Is there a gap in a chain of 3 species with biased exchange?

Each site of an infinite chain has the states |0⟩, |1⟩, |2⟩, and H = Σhᵢ, where hᵢ acts on 2 consecutive sites as 3P₁ + 2P₂ + P₃ + (1/4)P₄, with orthogonal projectors on
P₁: 2|01⟩ − 3|10⟩
P₂: |02⟩ − 2|20⟩
P₃: |12⟩ − 2|21⟩
P₄: the span of |11⟩, |22⟩
Bound Δ, the infimum of the positive spectrum over all finite defects and domain walls between zero-energy states.

All bounds are rounded outwards (lower ones down, upper ones up). The percentage width comes from the printed bounds, as does the percentage after “at least”, which is rounded down.

The moves conserve the counts N(1) and N(2). Up to period 3, the repeating pattern on which no term acts is 0.

Upper bounds. H maps a finite defect in such patterns only to other shapes and positions of it, and any positive level among these is at least Δ (z is the Bloch phase per step, tried at ±1). A search of hundreds of defects for low levels gave these examples:
- …000 2 000… only hops, in steps of 1. On it 5H = 10 − 4z − 4z⁻¹. At z = 1 this is 2/5.
- …000 1 000… only hops, in steps of 1. On it 13H = 39 − 18z − 18z⁻¹. At z = 1 this is 3/13.

On 3 sites, h₁+h₂ splits the strings on which it acts into connected classes:
001 010 100: [[12,−18,0], [−18,39,−18], [0,−18,27]]/13, eigenvalues 0, 21/13, 57/13
002 020 200: [[2,−4,0], [−4,10,−4], [0,−4,8]]/5, eigenvalues 0, 6/5, 14/5
011 101 110: [[61,−72,0], [−72,156,−72], [0,−72,121]]/52, characteristic polynomial 2704x³ − 17576x² + 25405x − 3999, eigenvalues 0.179, 1.85, 4.47
012 021 102 120 201 210: [[73,−26,−90,0,0,0], [−26,78,0,0,−52,0], [−90,0,161,−52,0,0], [0,0,−52,117,0,−26], [0,−52,0,0,164,−90], [0,0,0,−26,−90,187]]/65, eigenvalues 0, 0.718, 1.39, 2.06, 3.59, …
022 202 220: [[13,−16,0], [−16,40,−16], [0,−16,37]]/20, characteristic polynomial 400x³ − 1800x² + 1969x − 322, eigenvalues 0.198, 1.41, 2.90
111 (and 1 more with this spectrum): 1/2
112 121 211 (and 1 more with this spectrum): [[9,−8,0], [−8,20,−8], [0,−8,21]]/20, characteristic polynomial 400x³ − 1000x² + 661x − 93, eigenvalues 0.192, 0.804, 1.50

A short certificate, checked exactly, is M = {h₁,h₂} + ΣᵢΣ_P aᵢ(P) g(P) Pᵢ ≥ 0, where h = Σg(P) P:
projector | g | a₁, a₂ | g − Σa
P₁ | 3 | 1.95, 0.99 | 0.06
P₂ | 2 | 1.2, 0.74 | 0.06
P₃ | 1 | 0.45, 0.49 | 0.06
P₄ | 1/4 | 0.09, 0.1 | 0.06
The anticommutators have total weight 1 at distance 1, as in H², and farther terms commute and have products ≥ 0. So the translates of M add up to at most H² − 0.06H, and Δ ≥ 0.06.

Lower bounds. Let εₘ be the least nonzero level of m consecutive terms with open ends. Terms more than 1 apart commute, so their products are ≥ 0, and ‖h‖ ≤ 3. Squaring the block and adding its translates, as Knabe did, then gives Δ ≥ (mεₘ − 3)/(m − 1), which no length below makes positive. More flexibly, a semidefinite program makes Σᵢⱼhᵢhⱼ/(m − |i − j|) − γΣhᵢ/m + Y⊗1 − 1⊗Y ≥ 0 on the block, where Y acts on the excited states of m − 1 terms, within each class of strings that they connect. Over all translates Y cancels and only distant products are missing, so H² ≥ γH and Δ ≥ γ.
m | largest matrix | εₘ ≥ | in the class of | unknowns in Y | γ | seconds
2 | 6 | 0.1789 | 011 | 5 | 0.0809 | 0.03
3 | 12 | 0.1442 | 0112 | 47 | 0.230769 | 0.05
4 | 30 | 0.1235 | 00112 | – | not run | 0.01
5 | 90 | 0.1138 | 000112 | – | not run | 0.04
6 | 210 | 0.1090 | 0000112 | – | not run | 0.3

What mattered at m = 3. Each version of that inequality is limited by a worst block state (uncertified), whose products at distance 0, 1, … add up to about the best γ, in units of its energy. With Y = 0 it has 13, 33, 54% of its energy on successive terms, whereas Y forces equal shares.
version | % of its energy in the leading parts of h | products by distance | γ
Y = 0 | P₄: 78, P₁: 22 | 0.867, −0.902, 0.002 | none
no products beyond distance 1 | P₁: 100 | 3.000, −2.769 | 0.230769
full | P₁: 100 | 3.000, −2.769, ≈0 | 0.230769

So 0.230769 ≤ Δ ≤ 3/13, a width of under 0.001% of the upper bound. The level ε₆ ≤ 0.1091, with <1, 2, 6, 21, 63, 8% of its energy on successive terms, lies at least 52% below Δ: the ends put it inside the bulk gap.